Intermediate Hamiltonians for the Yukawa (Debye–Hückel) potential

In the continuum in three dimensions, H = −½∇² + V(r) in atomic units, with V(r) = −e^(−0.01r)/r. Bound the lowest level E with ℓ = 2 and with ℓ = 3, by splitting off a solvable Coulomb Hamiltonian H₀ and projecting the rest on N functions. Errors, in brackets, are relative to the binding energy.

Bounds are rounded outwards (lower ones down, upper ones up), and the Sturmians' κ and Z in the safe direction. Errors come from the printed numbers.

Write H = H₀ + W with W > 0. By Cauchy–Schwarz, W ≥ Σ|i⟩(B⁻¹)ᵢⱼ⟨j| for any N functions, where Bᵢⱼ = ⟨i|1/W|j⟩. Bazley takes H₀'s lowest eigenstates, so the levels are bounded below by those of an N×N matrix, but capped at the first level of H₀ that is left out. Ritz's upper bound uses ⟨i|W|j⟩ in place of B⁻¹. Integrals and eigenvalues are enclosed in interval arithmetic, and errors are measured from the middle of a validated node count's interval. The tables give that matrix's lowest eigenvalue, the cap, and the resulting bounds.

For ℓ = 2, −0.0460614542 < E < −0.0460614541, and the next level is between −0.02222780 and −0.02222779. The base potential −1/r leaves W = 1/r − e^(−0.01r)/r. H₀'s levels begin −1/18, −1/32 and −0.02, and its first two reduced radial functions are r³e^(−r/3) and (1 − r/12)r³e^(−r/4). In the first, ⟨1/W⟩ ≈ 105.35496, whose inverse 0.009491722 replaces ⟨W⟩ ≈ 0.00949531. For N = 2, with normalized functions, B ≈ [[105.35496, −1.7689430], [−1.7689430, 110.91950]] and B⁻¹ ≈ [[0.009494264, 0.0001514144], [0.0001514144, 0.009017962]].
N | matrix's lowest | cap | lower | Ritz | lower, next level
1 | −0.04606383 | −1/32 | −0.0460639 (0.0053%) | −0.0460602 (0.0027%) | −0.0313 (41%)
2 | −0.046062254 | −0.02 | −0.04606226 (0.0017%) | −0.04606124 (0.00046%) | −0.0222311 (0.015%)
3 | −0.046061957 | −1/72 | −0.04606196 (0.0011%) | −0.04606135 (0.00023%) | −0.0222295 (0.0077%)
4 | −0.046061849 | −1/98 | −0.04606185 (0.00086%) | −0.046061383 (0.00015%) | −0.0222289 (0.0050%)
6 | −0.046061766 | −1/162 | −0.04606177 (0.00069%) | −0.046061404 (0.00011%) | −0.02222853 (0.0033%)

Bound Coulomb states are not complete, but the Sturmians Sₙ, which are r³ e^(−κr) times Laguerre polynomials orthonormal in the weight 1/r, are. With a base −Z/r, they make H₀ + ½κ² diagonal, with entries κ(n + 3) − Z for n = 0, 1, …. Projecting W on Sₙ/r then proves E ≥ −½κ² if that diagonal plus B⁻¹ is positive, and no omitted entry is negative. Any Z ≥ 1 keeps W positive, and Z is taken about as large as the omitted entries allow. The Ritz column uses its own κ, at which −½κ² is its result. For N = 1, κ = 0.303562 and Z = 1.21 give the entries −0.299314 and 0.004248, and B⁻¹ ≈ 0.2993163 lifts the first to 2.3×10⁻⁶. For N = 2, κ = 0.30351803 and Z = 1.51 give the entries −0.59944591, −0.29592788 and 0.00759015. Then B ≈ [[1.6630514285, 0.095745371906], [0.095745371906, 1.6011660202]], and the sum [[0.0039356397, −0.036080575], [−0.036080575, 0.33077450]] has determinant 1.4×10⁻⁹.
N | κ | Z | lower | Sturmian Ritz | time
1 | 0.303562 | 1.21 | −0.046075 (0.029%) | −0.04560 (1.0%) | 60 ms
2 | 0.30351803 | 1.51 | −0.04606160 (0.00032%) | −0.0460533 (0.018%) | 0.1 s
From below, two Sturmians beat the best result with six bound states.

For ℓ = 3, −0.0220987705 < E < −0.0220987704, and the next level is between −0.01142541 and −0.01142539. With the base −1/r, H₀'s levels begin −1/32, −0.02 and −1/72, and its first two reduced radial functions are r⁴e^(−r/4) and (1 − r/20)r⁴e^(−r/5). In the first, ⟨1/W⟩ ≈ 109.29974, whose inverse 0.00914915 replaces ⟨W⟩ ≈ 0.00915685. For N = 2, with normalized functions, B ≈ [[109.29974, −2.8545601], [−2.8545601, 116.68506]] and B⁻¹ ≈ [[0.009155002, 0.0002239661], [0.0002239661, 0.008575557]].
N | matrix's lowest | cap | lower | Ritz | lower, next level
1 | −0.02210085 | −0.02 | −0.0221009 (0.0096%) | −0.0220931 (0.026%) | −0.0200 (75%)
2 | −0.022099697 | −1/72 | −0.02209970 (0.0042%) | −0.02209808 (0.0031%) | −0.0139 (22%)
3 | −0.022099325 | −1/98 | −0.02209933 (0.0025%) | −0.02209849 (0.0013%) | −0.0114266 (0.011%)
4 | −0.022099181 | −1/128 | −0.02209919 (0.0019%) | −0.02209860 (0.00077%) | −0.01142632 (0.0081%)
6 | −0.022099069 | −0.005 | −0.02209907 (0.0014%) | −0.02209866 (0.00050%) | −0.01142603 (0.0055%)

With Sturmians, the entries are κ(n + 4) − Z. For N = 1, κ = 0.21053 and Z = 1.05 give the entries −0.20788 and 0.00265, and B⁻¹ ≈ 0.207906 lifts the first to 0.000026. For N = 2, κ = 0.210238 and Z = 1.26 give the entries −0.419048, −0.20881 and 0.001428. Then B ≈ [[2.354362835, 0.2854176240], [0.2854176240, 2.243190817]], and the sum [[0.012349627, −0.054889885], [−0.054889885, 0.24396759]] has determinant 9.3×10⁻⁹.
N | κ | Z | lower | Sturmian Ritz | time
1 | 0.21053 | 1.05 | −0.022162 (0.29%) | −0.02130 (3.6%) | 60 ms
2 | 0.210238 | 1.26 | −0.0221001 (0.0060%) | −0.022050 (0.22%) | 0.1 s
3 | 0.21023227 | 1.47 | −0.022098804 (0.00015%) | −0.0220964 (0.011%) | 0.2 s
From below, three Sturmians beat the best result with six bound states.